Bounds on Be₂H⁷⁺ (line with spacings R and 2R, R = 0.8 bohr) carried over from other molecules

Two electrons move in the continuum around fixed nuclei: Be(1), H and Be(2) lie on a line in that order, with spacings R and 2R, where R = 0.8. In atomic units Ĥ = h₁ + h₂ + 1/r₁₂, with h = −∇²/2 − 4/r_Be(1) − 1/r_H − 4/r_Be(2). Energies omit the nuclear repulsion, 4/0.8 + 4/1.6 + 16/2.4 ≈ 14.167. The point group is C∞v, of whose rotations about the z axis only multiples of 45° are used to sort the states. How well do certified results for other charges and sizes bound the energy E of its lowest singlet and triplet, with no new integral?

Bounds are rounded outwards (lower ones down, upper ones up), with L/κ and its weighted sum rounded down and the cost of missing charge up. Percentages come from the printed numbers.

Let another molecule have the certified lower bound L, and fit on some of these centres when enlarged κ times. Scaling gives κT − ΣZ/r + 1/r₁₂ ≥ L/κ with its charges Z, where T is the kinetic energy. From a library of solved molecules of comparable charge and size, a linear program picks some, with weights w that use no more repulsion than Ĥ has (Σw ≤ 1), and leave a share t = 1 − Σwκ ≥ 0 of T. If charges totalling z are missing once w is rounded down, they and tT are bounded like a hydrogenic atom, which costs z²/t for singlets and 5z²/(8t) for triplets. Then E is at least Σ wL/κ less that cost. Each row names a molecule, its charges and the centres that it is put on, and κ is the first two centres' distance here over that in the molecule (rounded up if irrational).

singlets of diatomics | L | κ | Z at Be(1) | Z at H | Z at Be(2) | L/κ | w
Li₂⁴⁺ (3, 3) on Be(1), H | −13.512 | 0.8/1.25 = 0.64 | 3 | 3 | 0 | −21.113 | 1/6
Li₂⁴⁺ (3, 3) on H, Be(2) | −10.670 | 1.6/3 = 8/15 | 0 | 3 | 3 | −20.007 | 0.125
C₂¹⁰⁺ (6, 6) on H, Be(2) | −44.857 | 1.6/1.25 = 1.28 | 0 | 6 | 6 | −35.045 | 1/48
N₂¹²⁺ (7, 7) on Be(1), Be(2) | −57.682 | 2.4/1.5 = 1.6 | 7 | 0 | 7 | −36.052 | 0.5
weighted sum |  | 1 | 4 | 1 | 4 | −24.7759 | 0.8125

No charge is missing, so E ≥ −24.7759.

singlets of up to three centres | L | κ | Z at Be(1) | Z at H | Z at Be(2) | L/κ | w
Li₂H⁵⁺ (3, 1, 3) on Be(1), H, Be(2) | −12.212 | 0.8/1 = 0.8 | 3 | 1 | 3 | −15.265 | 0.5
Li₂He⁶⁺ (3, 2, 3) on Be(1), H, Be(2) | −13.951 | 0.8/1 = 0.8 | 3 | 2 | 3 | −17.439 | 0.25
N₂¹²⁺ (7, 7) on Be(1), Be(2) | −57.682 | 2.4/1.5 = 1.6 | 7 | 0 | 7 | −36.052 | 0.25
weighted sum |  | 1 | 4 | 1 | 4 | −21.0053 | 1

No charge is missing, so E ≥ −21.0053. From above, the library's best singlet trial function for this shape, that of Li₂H⁵⁺ (3, 1, 3) on Be(1), H, Be(2), with κ = 0.8, has T ≤ 8.918, 1/r₁₂ ≤ 0.348 and Σ1/r ≥ 3.301 at Be(1), 1.588 at H and 3.327 at Be(2), so E ≤ 8.918/0.8² + (0.348 − 4·3.301 − 1.588 − 4·3.327)/0.8 ≤ −20.755.

triplets of diatomics | L | κ | Z at Be(1) | Z at H | Z at Be(2) | L/κ | w
LiHe³⁺ (3, 2) on H, Be(2) | −7.841 | 1.6/3 = 8/15 | 0 | 3 | 2 | −14.702 | 0.01
Li₂⁴⁺ (3, 3) on Be(1), H | −12.860 | 0.8/1.25 = 0.64 | 3 | 3 | 0 | −20.094 | 0.142
BeLi⁵⁺ (4, 3) on H, Be(2) | −14.909 | 1.6/2.5 = 0.64 | 0 | 4 | 3 | −23.296 | 0.135
N₂¹²⁺ (7, 7) on Be(1), Be(2) | −57.681 | 2.4/1.5 = 1.6 | 7 | 0 | 7 | −36.051 | 0.51
weighted sum |  | 9362/9375 | 3.996 | 0.996 | 3.995 | −24.5314 | 0.797

With z = 0.004 + 0.004 + 0.005 and t = 13/9375, E ≥ −24.5314 − 0.0762 = −24.6076.

triplets of up to three centres | L | κ | Z at Be(1) | Z at H | Z at Be(2) | L/κ | w
Li₂He⁶⁺ (3, 2, 3) on Be(1), H, Be(2) | −13.885 | 0.8/1 = 0.8 | 3 | 2 | 3 | −17.357 | 0.5
B₂⁸⁺ (5, 5) on Be(1), Be(2) | −29.508 | 2.4/2 = 1.2 | 5 | 0 | 5 | −24.590 | 0.5
weighted sum |  | 1 | 4 | 1 | 4 | −20.9735 | 1

No charge is missing, so E ≥ −20.9735. From above, the library's best triplet trial function for this shape, that of Li₂H⁵⁺ (3, 1, 3) on Be(1), H, Be(2), with κ = 0.8, has T ≤ 8.931, 1/r₁₂ ≤ 0.347 and Σ1/r ≥ 3.301 at Be(1), 1.586 at H and 3.331 at Be(2), so E ≤ 8.931/0.8² + (0.347 − 4·3.301 − 1.586 − 4·3.331)/0.8 ≤ −20.754.

Solving this system directly shows the losses. In brackets is each bound's distance from the direct upper bound, relative to the ionization energy (the ion's ground energy, from a separate trial function, less this level's upper bound: −10.958 + 20.834 = 9.876 for ¹Σ⁺, −10.958 + 20.833 = 9.875 for ³Σ⁺):

spin | direct enclosure | direct, without electron repulsion | carried lower bounds | carried upper bound
singlet | [−20.8341892, −20.8341157] | −21.930 (11%) | −24.7759 (40%), −21.0053 (1.7%) | −20.755 (0.80%)
triplet | [−20.8336371, −20.8336246] | −21.271 (4.4%) | −24.6076 (38%), −20.9735 (1.4%) | −20.754 (0.81%)